Frustrating spins 1 on a butterfly with four outer sites

All 8 sites have spin s = 1. H = Σ J Sᵢ·Sⱼ over 13 bonds:
J = 2 on 1–5, 1–6, 2–7, 2–8
J = 1 on 1–3, 1–4, 2–3, 2–4
J = x on 1–2, 3–5, 3–7, 4–6, 4–8
As x rises from 0, bound the first point x* at which the ground state's total spin changes.

Bounds are rounded outwards (lower ones down, upper ones up), and the intercepts and slopes of the states' lines are rounded up. Percentages come from the printed bounds.

Write H = A + xB. For x ≤ 0, Lieb–Mattis applies to the sublattices {1,2} and {3…8}, of spins 2×1 = 2 and 6×1 = 6, so S = 4. Let E be the lowest energy with S = 4, and F that of the other 8 sectors. Certified diagonalization (<0.1 s) gives, at x = 0:
S | multiplets | energy ≥ | slope ⟨B⟩ ≤
0 | 91 | −12.001 | −0.499
1 | 232 | −12.550 | 0.212
2 | 280 | −13.599 | 1.345
3 | 238 | −14.485 | 2.920
4 | 154 | −15.274 | 4.464
5 | 76 | −9.689 | 4.749
6 | 28 | −3.506 | 4.432
7 | 7 | 3.999 | 5.001
The one sector left out has energy ≥ 11.999.

Split B into solvable pieces, with S(…) summing spins:
  S₃·S(5,7) ≥ −1×(2 + 1) = −3; likewise S₄·S(6,8)
  S₁·S₂ ≥ −1×(1 + 1) = −2
So B ≥ −2×3 − 2 = −8. By Weyl, F ≥ −14.485 − 8x while E's state at x = 0 gives E ≤ −15.273 + 4.464x, so x* ≥ 0.788/12.464 ≥ 0.0632.

E and F are concave, so they lie above their chords and below their states' lines ⟨A⟩ + x⟨B⟩. The spin holds while one of E's lines is under F's chords, and has changed once one of F's lines is under E's chords. A coarse scan first finds the spin changed at x = 0.5, so start there.
x = 0.5: E ≥ −13.113 with line −15.185 + 4.147x, and F ≥ −13.156 (S = 3) with line −14.331 + 2.353x.
  −15.185 + 4.147x minus F's chord is −0.7 at 0 and 0.0445 at 0.5, so x* ≥ 0.5×0.7/0.7445 ≥ 0.4701.
  −14.331 + 2.353x minus E's chord is 0.943 at 0 and −0.0415 at 0.5, so x* ≤ 0.5×0.943/0.9845 ≤ 0.4790.
x = 0.475: E ≥ −13.2166 with line −15.196 + 4.1674x, and F ≥ −13.2143 (S = 3) with line −14.3482 + 2.3874x.
  [0, 0.475] is safe: at worst, at 0.475, −13.216 < −13.215.
  −15.196 + 4.1674x minus F's chord is −0.002185 at 0.475 and 0.0437 at 0.5, so x* ≥ 0.475 + 0.025×0.002185/0.045885 ≥ 0.4761.
  −14.3482 + 2.3874x minus E's chord is 0.002415 at 0.475 and −0.0415 at 0.5, so x* ≤ 0.475 + 0.025×0.002415/0.043915 ≤ 0.4764.

So 0.4761 ≤ x* ≤ 0.4764. The width is 0.063% of the lower end, and Weyl's bound reached 13% of that end. To first order in x, S = 3 would cross at (−14.485 + 15.274)/(4.464 − 2.92) ≈ 0.511. Classical spins start to cant near 0.438. Further diagonalization finds a ground state with S = 3 at x = 0.478 and 0.5; S = 0 at x = 1, 1.5 and 2; S = 1 at x = 3; S = 0 at x = 5 and 10.